The saturation field of the spin-½ Heisenberg J₁–J₂ chain with ring exchange

Each site n ∈ ℤ has a spin Sₙ of length ½ (ħ = 1), and

H = H₀ − h Sᶻ_total, with H₀ = Σₙ [Sₙ·Sₙ₊₁ + Sₙ·Sₙ₊₂ + 0.5 R(Sₙ, Sₙ₊₁, Sₙ₊₃, Sₙ₊₂)],

where R is the cyclic permutation of four spins plus its inverse. Bracket h_sat, the least h at which the polarized state is a ground state.

Upper bounds are rounded up.

The polarized state has ⟨H₀⟩ = 2 × 1/4 + 0.5 × 2 = 1.5 per site. A magnon (one spin lowered by a step) of momentum k costs h + T(k), with T(k) = −6 + 3 cos k + 3 cos 2k.

With u = cos k, h + T = h + 6u² + 3u − 9. This is h at k = 0 and h − 6 at k = π. Over all k, the largest root in h occurs at cos k = −1/4. Below it a magnon lowers the energy, so h_sat ≥ h₁ = 9.375, where h + T = 6(u + 0.25)².

From above, H is the sum of the translates of

K = (1/3) (S₁·S₂ + S₂·S₃ + S₃·S₄) + (1/2) [S₁·S₃ + S₂·S₄ + R(S₁, S₂, S₄, S₃)] − h[(1/4) (Sᶻ₁ + Sᶻ₂ + Sᶻ₃ + Sᶻ₄)],

whose polarized state lies below all its states with 1, 2, 3 and 4 magnons beyond h ≈ 11.3333, 5.667, 3.778 and 0.000, so h_sat ≤ 11.334. Adding to K the best terms that cancel between translates gives 9.37501.

So 9.375 ≤ h_sat ≤ 9.37501, which is within 0.00001 of h₁. The upper bound comes from K with the best terms added, by a separate certificate that is not printed.

With coupling g on R(Sₙ, Sₙ₊₁, Sₙ₊₃, Sₙ₊₂), the cluster S₁…S₆ confirms each h₁ as h_sat to 0.00001:

g | h₁ | reached at
0.25 | 6.25 | cos k = −1/4
0.75 | 12.5 | cos k = −1/4
1 | 15.625 | cos k = −1/4
1.5 | 21.875 | cos k = −1/4
2 | 28.125 | cos k = −1/4